Quenched free energy of a disordered hard-core gas on a ladder

No two neighbouring sites of an infinite two-leg ladder may both be occupied. A step adds a rung, with weight u for a particle on the first leg, v for one on the second, or w if it is empty. Steps are independently of type A with (u, v, w) = (1, 1, 4), B with (u, v, w) = (1, 4, 1) or C with (u, v, w) = (4, 1, 1), with probabilities 1/2, 1/4 and 1/4. Bound γ = lim ⟨ln Z⟩/N = −βf per step.

Bounds are rounded outwards (lower ones down, upper ones up), and the gaps between them come from the printed numbers.

The state is the last rung, 00, 10 or 01. From the old state (row) to the new (column), the transfer matrices are A = [4 1 1; 4 0 1; 4 1 0], B = [1 1 4; 1 0 4; 1 1 0] and C = [1 4 1; 1 0 1; 1 4 0].

By Jensen, averaging Z itself bounds γ from above: (1/2)A + (1/4)B + (1/4)C = [10 7 7; 10 0 7; 10 7 0]/4 has the characteristic polynomial 32λ³ − 80λ² − 378λ − 245 and top eigenvalue (17 + √569)/8 ≈ 5.1067, so γ ≤ 1.6306. Multiplying each type's matrix by some c > 0 only adds ⟨ln c⟩ to γ, but can improve this annealed bound (Morita). Annealing shifts the types' frequencies to 0.5752, 0.2124 and 0.2124, and c = (5, 7, 7) counters that. It gives [54 45 45; 54 0 45; 54 45 0]/4, with eigenvalue (99 + 9√241)/8 ≈ 29.8397, and subtracting (1/2) ln 5 + (1/4) ln 7 + (1/4) ln 7 leaves γ ≤ 1.6182. Such weights on runs of 2 and 3 steps give 1.61415 and 1.613716. From below, ln Z is convex in the entries' logarithms, so each entry may be replaced by its geometric mean: [2 1.4142 1.4142; 2 0 1.4142; 2 1.4142 0] has eigenvalue 4.1035, and γ ≥ 1.4118.

End the product of matrices with the column e = (1, 1, 1), which doesn't change γ. A step M after the k steps W multiplies Z by a weighted mean of the ratios of WMe's components to We's, whatever came earlier. So the mean logarithms of the least and greatest ratio bound γ.
k = 0: Ae = (6, 5, 5): 5 to 6; Be = (6, 5, 2): 2 to 6; Ce = (6, 2, 5): 2 to 6. So (1/2) ln 5 + (1/2) ln 2 ≤ γ ≤ ln 6, or 1.151 ≤ γ ≤ 1.792.
k = 1: AAe = (34, 29, 29): 17/3 to 29/5; ABe = (31, 26, 29): 31/6 to 29/5; ACe = (31, 29, 26): 31/6 to 29/5; BAe = (31, 26, 11): 31/6 to 11/2; BBe = (19, 14, 11): 14/5 to 11/2; BCe = (28, 26, 8): 4 to 26/5; CAe = (31, 11, 26): 31/6 to 11/2; CBe = (28, 8, 26): 4 to 26/5; CCe = (19, 11, 14): 14/5 to 11/2. So 1.556 ≤ γ ≤ 1.725.
k = 2: AAAe = (194, 165, 165): 165/29 to 97/17; AABe = (179, 153, 150): 150/29 to 153/29; AACe = (179, 150, 153): 150/29 to 153/29; ABAe = (161, 135, 150): 150/29 to 161/31; ABBe = (101, 87, 90): 90/29 to 87/26; ABCe = (146, 120, 138): 60/13 to 138/29; ACAe = (161, 150, 135): 150/29 to 161/31; ACBe = (146, 138, 120): 60/13 to 138/29; ACCe = (101, 90, 87): 90/29 to 87/26; BAAe = (179, 150, 63): 63/11 to 179/31; BABe = (173, 147, 57): 57/11 to 147/26; BACe = (164, 135, 60): 135/26 to 60/11; BBAe = (101, 75, 57): 57/11 to 75/14; BBBe = (77, 63, 33): 3 to 9/2; BBCe = (86, 60, 54): 30/7 to 54/11; BCAe = (146, 135, 42): 135/26 to 21/4; BCBe = (140, 132, 36): 9/2 to 66/13; BCCe = (86, 75, 30): 75/26 to 15/4; CAAe = (179, 63, 150): 63/11 to 179/31; CABe = (164, 60, 135): 135/26 to 60/11; CACe = (173, 57, 147): 57/11 to 147/26; CBAe = (146, 42, 135): 135/26 to 21/4; CBBe = (86, 30, 75): 75/26 to 15/4; CBCe = (140, 36, 132): 9/2 to 66/13; CCAe = (101, 57, 75): 57/11 to 75/14; CCBe = (86, 54, 60): 30/7 to 54/11; CCCe = (77, 33, 63): 3 to 9/2. So 1.584 ≤ γ ≤ 1.636.

Gaps are relative to the plain annealed bound's excess over the last row's midpoint, 0.0170.
k | sequences | γ ≥ | γ ≤ | gap | time
2 | 27 | 1.584 | 1.636 | 306% | <0.01 s
3 | 81 | 1.606 | 1.623 | 100% | <0.01 s
4 | 243 | 1.6109 | 1.6162 | 31% | <0.01 s
5 | 729 | 1.6128 | 1.6145 | 10% | <0.01 s
6 | 2,187 | 1.61338 | 1.61391 | 3.1% | 0.01 s
7 | 6,561 | 1.61356 | 1.61374 | 1.1% | 0.04 s
8 | 19,683 | 1.613622 | 1.613676 | 0.32% | 0.1 s
10 | 177,147 | 1.6136462 | 1.6136517 | 0.032% | 1 s

The periodic chain ABCA = [584 42 135; 480 36 110; 552 38 129] grows at 1.6537 per step, above γ. Long pure stretches, with eigenvalues (5 + √41)/2, 3.7136 and 3.7136, give 1.5264, below γ.